The order of the low levels of CHeH⁷⁺ (isosceles triangle with apex angle 120°, R = 0.8 bohr)

Two electrons move in the continuum around fixed nuclei: C and H are each a distance R from He, at an angle of 120°, where R = 0.8. In atomic units Ĥ = h₁ + h₂ + 1/r₁₂, with h = −∇²/2 − 6/r_C − 2/r_He − 1/r_H. Energies omit the nuclear repulsion, 2/0.8 + 12/0.8 + 6/1.3856 ≈ 21.830. The point group is Cs, with C at (0.32, 0, 0), He at (−0.46, −0.19, 0) and H at (−1.01, 0.38, 0). Levels are numbered 1¹A′, 2¹A′, … in each sector. How much of their order can be proved?

Bounds are rounded outwards (lower ones down, upper ones up). Gaps come from the printed numbers.

The states of h below −3.12 are counted by the eigenvalues above 1 of its Birman–Schwinger kernel. Expanding that in 1518 Sturmians, with a bound on the rest, shows that eigenvalue number 15 is at most 0.958, so there are only 14: 10×a′ + 4×a″. Gaussian orbitals |i⟩ approximate those, and 11×a′ + 4×a″ more allow for correlation. Bounds on their residuals prove h ≥ Σ eᵢ|i⟩⟨i| − 3.12(1 − P), where P projects on all 29. These are the main ones used below, with their radius about the centre of charge, their mean inverse distance from each kind of centre (which shows where they sit) and their e:

orbital | √⟨r²⟩ | ⟨1/r_C⟩ | ⟨1/r_He⟩ | ⟨1/r_H⟩ | e
1a′ | 0.422 | 5.98 | 1.28 | 0.73 | −21.251
2a′ | 0.683 | 1.57 | 2.63 | 1.19 | −9.760
3a′ | 0.844 | 1.57 | 1.16 | 0.84 | −7.372
1a″ | 0.841 | 1.60 | 1.14 | 0.74 | −7.300
4a′ | 1.1 | 1.60 | 0.81 | 0.57 | −6.580
5a′ | 1.2 | 1.12 | 1.21 | 1.54 | −5.265

Without repulsion a configuration has its bare energy, the sum of its e. A state with an electron outside P is only known to lie above −21.251 − 3.12 = −24.371, a ceiling on every bound from these orbitals. Bazley's projection restores part of the repulsion: by Cauchy–Schwarz, 1/r₁₂ is at least the operator that is (Q r₁₂ Q)⁻¹ on a set Q of configurations and 0 elsewhere, so that replacement lowers every level. Here Q holds all 841 products, and the true Ĥ in the same space gives upper bounds (9.6 s). Each gap is relative to the level's distance below the one-electron ion at −21.249.

level | leading configuration (uncertified) | its bare energy | lower | upper | gap
1¹A′ | (1a′)² 99% | −21.251 − 21.251 = −42.502 | −39.184 | −38.910 | 1.6%
1³A′ | 1a′ 2a′ 99% | −21.251 − 9.760 = −31.011 | −29.735 | −29.718 | 0.20%
2¹A′ | 1a′ 2a′ 98% | −21.251 − 9.760 = −31.011 | −29.558 | −29.500 | 0.70%
2³A′ | 1a′ 3a′ 98% | −21.251 − 7.372 = −28.623 | −27.289 | −27.271 | 0.30%
1³A″ | 1a′ 1a″ 98% | −21.251 − 7.300 = −28.551 | −27.195 | −27.173 | 0.37%
3¹A′ | 1a′ 3a′ 96% | −21.251 − 7.372 = −28.623 | −27.160 | −27.116 | 0.75%
1¹A″ | 1a′ 1a″ 97% | −21.251 − 7.300 = −28.551 | −27.059 | −27.007 | 0.90%
3³A′ | 1a′ 4a′ 98% | −21.251 − 6.580 = −27.831 | −26.617 | −26.602 | 0.28%
4¹A′ | 1a′ 4a′ 96% | −21.251 − 6.580 = −27.831 | −26.453 | −26.403 | 0.97%
4³A′ | 1a′ 5a′ 96% | −21.251 − 5.265 = −26.516 | −25.600 | −25.567 | 0.76%
5¹A′ | 1a′ 5a′ 94% | −21.251 − 5.265 = −26.516 | −25.512 | −25.446 | 1.6%

The same calculation puts every other level at −25.022 or above, so exactly 6·1 + 5·3 = 21 states lie lower, counting each level's spin and spatial degeneracy. The proved order is 1¹A′ < 1³A′ < 2¹A′ < 2³A′ < 1³A″ < 3¹A′ < 1¹A″ < 3³A′ < 4¹A′ < 4³A′ < 5¹A′. Repulsion puts 1³A″ below 3¹A′, although 1a′ 1a″ starts 0.072 above 1a′ 3a′.

Separate Temple–Lehmann bounds with correlated Gaussians narrow 1¹A′ to [−38.9213702, −38.9213172], 1³A′ to [−29.720436, −29.719947] and 1³A″ to [−27.17800, −27.17682].

Where one configuration makes up at least half of both a triplet and a singlet of the same symmetry, the best of these enclosures test Hund's rule. The means are those of the pure configuration in each spin:

configuration | levels | ⟨r₁₂⟩ | ⟨1/r₁₂⟩ | singlet − triplet | lower level
1a′ 2a′ | 1³A′, 2¹A′ | 0.877, 0.836 | 1.32, 1.58 | [0.161947, 0.220436] | triplet
1a′ 3a′ | 2³A′, 3¹A′ | 0.851, 0.802 | 1.41, 1.64 | [0.111, 0.173] | triplet
1a′ 1a″ | 1³A″, 1¹A″ | 0.837, 0.787 | 1.43, 1.67 | [0.11782, 0.17100] | triplet
1a′ 4a′ | 3³A′, 4¹A′ | 0.937, 0.910 | 1.27, 1.54 | [0.149, 0.214] | triplet
1a′ 5a′ | 4³A′, 5¹A′ | 1.31, 1.29 | 0.975, 1.11 | [0.055, 0.154] | triplet